The scattering length of the potential r²/(1 + r)⁸ in the s wave, bounded by its Born series

In the continuum in three dimensions, H = −∇² + g v(r) (ħ = 1, mass ½), with v(r) = r²/(1 + r)⁸. At zero energy and ℓ = 0 the radial function R approaches 1 − a/r. How tightly do N Born terms confine a at g = 300 and g = −160, and what changes with v multiplied by 1/(1 + r)²?

Bounds are rounded outwards (lower ones down, upper ones up), as is the limit on the eigenvalues x, but coefficients in formulas go to the nearest. Percentages, except shares of μ, come from the printed numbers.

Expand r R = Σ(−g)ⁿfₙ from the free solution f₀ = y − 1, where y = 1 + r. Later orders are bounded and solve −fₙ₊₁″ = v fₙ with fₙ₊₁(0) = 0. Then a = m₀g − m₁g² + m₂g³ − …, with mₙ = fₙ₊₁(∞).

v f₀ = 1/y⁵ − 3/y⁶ + 3/y⁷ − 1/y⁸
f₁ = 1/105 − 1/(12y³) + 3/(20y⁴) − 1/(10y⁵) + 1/(42y⁶)
m₀ = 1/105 ≈ 0.009523810
v f₁ = 1/(105y⁶) − 2/(105y⁷) + 1/(105y⁸) − 1/(12y⁹) + 19/(60y¹⁰) − 29/(60y¹¹) + 157/(420y¹²) − 31/(210y¹³) + 1/(42y¹⁴)
f₂ = 127/3153150 − 1/(2100y⁴) + 1/(1575y⁵) − 1/(4410y⁶) + 1/(672y⁷) − 19/(4320y⁸) + 29/(5400y⁹) − 157/(46200y¹⁰) + 31/(27720y¹¹) − 1/(6552y¹²)
m₁ = 127/3153150 ≈ 0.00004027718
m₂ ≈ 1.967051×10⁻⁷, m₃ ≈ 9.779376×10⁻¹⁰, m₄ ≈ 4.876042×10⁻¹², m₅ ≈ 2.432463×10⁻¹⁴, m₆ ≈ 1.213571×10⁻¹⁶

These are moments of a positive measure μ on the eigenvalues x of the Birman–Schwinger kernel K = √v (−∇²)⁻¹ √v, and a = ∫ g dμ/(1 + gx). Here Tr K = 1/140 ≈ 0.0071429 and Tr K² = 491/18918900 ≈ 0.000025953, which exceeds each x², so 0 < x < 1/196. For g > −196, Jensen's inequality for dμ shows that (g/105)/(1 + 127g/30030) is below a for repulsion and above it for attraction. For x dμ it gives a ≤ g/105 − (127g²/3153150)/(1 + 0.00488378g). For (1 − 196x)dμ, whose mean is (m₁ − 196m₂)/(m₀ − 196m₁) ≈ 0.00105739, it gives a ≥ 0.00205547g/(1 + 0.00105739g) + 0.00746834g/(1 + g/196). With m₀m₂ − m₁² ≈ 2.5113×10⁻¹⁰, m₀m₃ − m₁m₂ ≈ 1.3910×10⁻¹² and m₁m₃ − m₂² ≈ 6.9569×10⁻¹⁶, the two-point Gauss rule sharpens the first formula to (g/105 + 0.0000124735g²)/(1 + 0.00553883g + 2.77024×10⁻⁶ g²). Decimals are shown rounded, while these formulas, the Born sums and the bounds use unrounded ones. The tables use such rules for N moments, fixing nodes at the ends of the range as needed (Radau, Lobatto), and gaps are relative to a as found by direct integration.

At g = 300 the series diverges, its radius being below m₀/m₁ ≈ 236.5:
N | Born sum | lower | upper | gap
1 | 2.857 | 1.12 | 2.86 | 127%
2 | −0.7678 | 1.25 | 1.425 | 13%
3 | 4.543 | 1.353 | 1.387 | 2.5%
4 | −3.378 | 1.3671 | 1.3748 | 0.56%
5 | 8.471 | 1.36766 | 1.368330 | 0.049%
6 | −9.262 | 1.3682518 | 1.368297 | 0.0033%
Direct integration (uncertified) gives 1.3682545, so the upper bound has 85% of the slack at N = 4.

At g = −160 the sector has no bound state, since 160 < 196:
N | Born sum | lower | upper | gap
1 | −1.524 | −8.30 | −1.52 | 104%
2 | −2.555 | −7.14 | −4.71 | 37%
3 | −3.361 | −6.91 | −6.24 | 10%
4 | −4.002 | −6.77 | −6.521 | 3.8%
5 | −4.513 | −6.583 | −6.53509 | 0.73%
6 | −4.921 | −6.5383 | −6.535715 | 0.040%
7 | −5.247 | −6.535790 | −6.53572923 | 0.00093%
Direct integration (uncertified) gives −6.53572955, so the four-term sum misses by 39% and the Gauss rule by 0.23%.

With v multiplied by 1/(1 + r)²:
v f₀ = 1/y⁷ − 3/y⁸ + 3/y⁹ − 1/y¹⁰
f₁ = 1/630 − 1/(30y⁵) + 1/(14y⁶) − 3/(56y⁷) + 1/(72y⁸)
m₀ = 1/630 ≈ 0.001587302
v f₁ = 1/(630y⁸) − 1/(315y⁹) + 1/(630y¹⁰) − 1/(30y¹³) + 29/(210y¹⁴) − 193/(840y¹⁵) + 97/(504y¹⁶) − 41/(504y¹⁷) + 1/(72y¹⁸)
f₂ = 1549/771891120 − 1/(26460y⁶) + 1/(17640y⁷) − 1/(45360y⁸) + 1/(3960y¹¹) − 29/(32760y¹²) + 193/(152880y¹³) − 97/(105840y¹⁴) + 41/(120960y¹⁵) − 1/(19584y¹⁶)
m₁ = 1549/771891120 ≈ 2.006760×10⁻⁶
m₂ ≈ 2.820622×10⁻⁹, m₃ ≈ 4.015314×10⁻¹²
Now Tr K = 1/504 ≈ 0.0019841, so 0 < x < 1/504. For g > −504, 0.00118039g/(1 + 0.00101610g) + 0.000406913g/(1 + g/504) ≤ a ≤ g/630 − (2.00676×10⁻⁶ g²)/(1 + 0.00140556g). At g = 300 that is 0.3479 ≤ a ≤ 0.34916, around the integrated 0.3489605, a gap of 0.36% instead of 2.5%. The Gauss rule (g/630 + 5.08429×10⁻⁷ g²)/(1 + 0.00158457g + 2.26313×10⁻⁷ g²) gives a ≥ 0.3489573. Numerically, the largest x is 1/700.8 instead of 1/200.4, and its share of μ 87% instead of 83%.